Completing the square for Li₂H₂⁷⁺ as an evenly spaced chain

Nuclei 1–4, of charges 1, 3, 3, 1, are fixed on the z axis at 0, 0.6, 1.2 and 1.8. An electron in ℝ³, at distances r₁, …, r₄ from them, has H = −½Δ − 1/r₁ − 3/r₂ − 3/r₃ − 1/r₄ in atomic units. We bound its ground energy E from below by an inequality that holds point by point.

Bounds are rounded outwards (lower ones down, upper ones up), and the proved floor on W also leaves a small margin. Gaps, and the percentages of them closed, come from the printed numbers.

For any real vector field F, ‖∇ψ + Fψ‖² ≥ 0 shows that E is at least the infimum of W = V + ½div F − ½|F|², V being H's potential. With unit vectors uᵢ pointing away from the nuclei, div uᵢ = 2/rᵢ. So F = u₁ + 3u₂ + 3u₃ + u₄ cancels V exactly, but reaches |F| = 8 far away and proves only E ≥ −32.

The point group D∞h makes the sites within {1,4} and {2,3} equivalent. The distances are
site | to 1 | to 2 | to 3 | to 4
1 | 0 | 0.6 | 1.2 | 1.8
2 | 0.6 | 0 | 0.6 | 1.2

Keep those cusps but let F = Σ fᵢuᵢ weaken with tᵢ = rᵢ/(rᵢ + 0.8). Then V + ½div F = Σ [(fᵢ − Zᵢ)/rᵢ + ½uᵢ·∇fᵢ], Zᵢ being the charges. Tuning the coefficients, and then searching among round ones nearby, gives
f₁ = 1 − 2.5t₁ − 6t₁² − 3t₁t₃ + 1.5t₁t₄,
f₂ = 3 − 4t₂ − t₂² − t₂t₁ + 11t₂t₃ + 3.5t₂t₄,
and the others by symmetry. Far away every t is 1, so Σ fᵢ = 2×(−9) + 2×11.5 = 5 and W = −12.5. At some nearer points, in floating point, with W from the two rounded columns before it:
point | all tᵢ | all fᵢ | V + ½div F | ½F² | W
centroid | 0.53 0.27 0.27 0.53 | −2.02 3.01 3.01 −2.02 | −10.711 | 0.000 | −10.711
midway 1–2 | 0.27 0.27 0.53 0.65 | −0.29 3.97 2.35 −3.45 | −5.881 | 5.014 | −10.895
0.8 beyond 1, seen from the centroid | 0.50 0.64 0.71 0.76 | −2.25 6.43 5.34 −5.31 | −2.979 | 8.889 | −11.868
0.8 beyond 2, seen from the centroid | 0.20 0.50 0.64 0.71 | 0.09 5.40 3.54 −4.70 | −3.880 | 9.370 | −13.250
At a nucleus W stays finite, but can depend on the direction of approach: −10.10 ± 1.43 at 1 and −13.01 ± 0.16 at 2. The lowest value that a search finds is −13.328, at the distances 0.66, 0.27, 0.66, 1.2 from the nuclei. Points prove nothing between them, so interval arithmetic covers space, up to symmetry, with about 5000 boxes, and proves W ≥ −13.34 in all of them and beyond. Hence E ≥ −13.34.

W is concave in the coefficients, so tuning them is a convex problem. The proved floors below come from unrounded coefficients, tuned with a penalty on their size and a margin far away to spare boxes; the last column is the optimum without those, on sample points and uncertified. If ten million boxes give no proof, the penalty is raised, and the table counts only the last try. Gaps are measured from the top of −12.7517 ≤ E ≤ −12.7445, which 20 Sturmian shells give in 0.1 s.
terms in fᵢ | coefficients | E ≥ | gap/(−E) | boxes | time | optimum
tᵢ | 2 | −18.5 | 45% | 900 | 0.2 s | −18.4
up to tᵢ² | 4 | −14.5 | 14% | 5000 | 0.3 s | −14.4
up to tᵢ⁴ | 8 | −14 | 9.9% | 3000 | 0.3 s | −14.0
up to tᵢ², tᵢtⱼ | 10 | −12.96 | 1.7% | 20000 | 0.4 s | −12.94
up to tᵢ³, tᵢtⱼ | 12 | −12.819 | 0.58% | 40000 | 0.5 s | −12.816
up to tᵢ⁴, tᵢtⱼ, tᵢ²tⱼ, tᵢtⱼ² | 26 | −12.783 | 0.30% | 100000 | 1.1 s | −12.756

From the optimum −14.4, two more powers of tᵢ close 24% of the gap, and the products tᵢtⱼ instead close 88%. Leaving out one product and its symmetric partners lowers the optimum −12.94 to −13.36 for t₂t₃ (0.6 apart), −13.23 for t₁t₃ (1.2 apart) and −13.00 for t₁t₂ (0.6 apart), but widens the fourth row's optimal gap by under a fifth for t₁t₄ (1.8 apart).